Six pairs in 12 levels of a triaxial oscillator, with constant pairing

A grain has 12 twofold levels at ε₁, …, ε₁₂ = 0, 1.5, 2, 3, 4, 4.5, 6.5, 7, 7.5, 9, 10, 11. With b_i† creating a pair in level i and n_i = b_i†b_i = 0 or 1, H = Σ 2ε_i n_i − Σ G_ij b_i†b_j, where G_ij = 0.8 for all i and j. Bound the lowest energy E of 12 electrons that are all paired (924 states).

Bounds are rounded outwards (lower ones down, upper ones up). Gaps come from the printed numbers.

The best single filling of six levels gives E ≤ 30 − 4.8 = 25.2. Second-order perturbation theory lowers that by 0.8²/4 + 0.8²/5 + 0.8²/5 + 0.8²/6 + … (36 terms) ≈ 2.282, to 22.918, which the bounds below show to be over E. ⟨H⟩ is linear in the positive matrix P_ij = ⟨b_i†b_j⟩ of trace 6, and a single pair's energies are ≥ −2.94, 1.44, 3.53, 5.30, …, so E ≥ 6·(−2.94) = −17.64. Yang's cap of 6·7/12 = 7/2 on P's eigenvalues gives E ≥ (7/2)·(−2.94) + (5/2)·1.44 ≥ −6.69.

Projected BCS gives E ≤ 18.415 and diagonalization gives E ≤ 18.340, a gain of 6.86 on the single filling, and gaps are shares of that. Minimizing ⟨H⟩ under more and more conditions that every state obeys (⪰ 0 marks a Gram matrix) gives lower bounds:
(1) P ⪰ 0, ⟨n_i⟩ ≤ 1 and Σ⟨n_i⟩ = 6 (78 moments, 20 ms): E ≥ −11.695, gap 438%. This optimum has |P(1,2)| = 1.00, above √((1 − ⟨n₁⟩)(1 − ⟨n₂⟩)) = √((1 − 1.00)(1 − 1.00)), which (2) forbids.
(2) Holes, ⟨b_i b_j†⟩ ⪰ 0 (78 moments, 20 ms): E ≥ 7.901, gap 152%.
(3) Positive density matrices for all 66 sets of two levels (144 moments, 0.1 s): E ≥ 7.901, no gain to these digits.
(4) ⟨n_i n_j⟩ ⪰ 0 and Σ_j ⟨n_i n_j⟩ = 6⟨n_i⟩ (144 moments, 0.2 s): E ≥ 18.029, gap 4.5%.
(5) The 24 matrices ⟨m b_i†b_j + (1 − m) b_j b_i†⟩ ⪰ 0, with m = n_k or 1 − n_k and i, j ≠ k (144 moments, 0.2 s): E ≥ 18.029, no gain to these digits.
(6) Both halves of (5) separately, with Σ_(k≠i,j) ⟨n_k b_i†b_j⟩ = 5 P_ij for i ≠ j (804 moments, 0.8 s): E ≥ 18.045, gap 4.3%.
At (5), dropping (2) gives 17.962, (3) gives 9.391 and (4) gives 14.659.

Some of the moments at some of these optima (uncertified), beside the trial states':
optimum | (1) | (2) | (4) | projected BCS | diagonalization
⟨n₁⟩ | 1.00 | 0.71 | 0.92 | 0.92 | 0.92
⟨n₃⟩ | 1.00 | 0.50 | 0.86 | 0.86 | 0.86
⟨n₄⟩ | 1.00 | 0.50 | 0.81 | 0.80 | 0.81
⟨n₅⟩ | 0.61 | 0.50 | 0.73 | 0.71 | 0.72
⟨n₆⟩ | 0.48 | 0.50 | 0.67 | 0.65 | 0.66
⟨n₇⟩ | 0.23 | 0.50 | 0.32 | 0.34 | 0.33
⟨n₈⟩ | 0.20 | 0.50 | 0.27 | 0.28 | 0.27
⟨n₉⟩ | 0.17 | 0.50 | 0.22 | 0.23 | 0.23
⟨n₁₀⟩ | 0.12 | 0.50 | 0.14 | 0.14 | 0.14
⟨n₁₂⟩ | 0.08 | 0.32 | 0.08 | 0.08 | 0.08
P(6,1) | 0.70 | 0.38 | 0.13 | 0.14 | 0.14
P(6,5) | 0.55 | 0.50 | 0.22 | 0.24 | 0.24
P(6,7) | 0.33 | 0.50 | 0.31 | 0.27 | 0.27
P(6,8) | 0.31 | 0.50 | 0.28 | 0.25 | 0.26
P(6,12) | 0.20 | 0.40 | 0.14 | 0.15 | 0.15
P's top eigenvalue | 6.00 | 5.58 | 2.42 | 2.41 | 2.40

In all, E is 18.045 to 18.340, with the lower bound from step (6), whose own certificate isn't printed. Other sectors are bounded by separate runs of step (6) and of the trial states. A single electron added to level 7 blocks it and brings ε = 6.5, for an energy of 27.154 to 27.388, while 6 pairs have 18.045 to 18.340 and 7 have 29.461 to 29.721. The first minus the mean of the other two, an odd–even difference, is 3.123 to 3.635, so an unpaired electron in this level costs energy.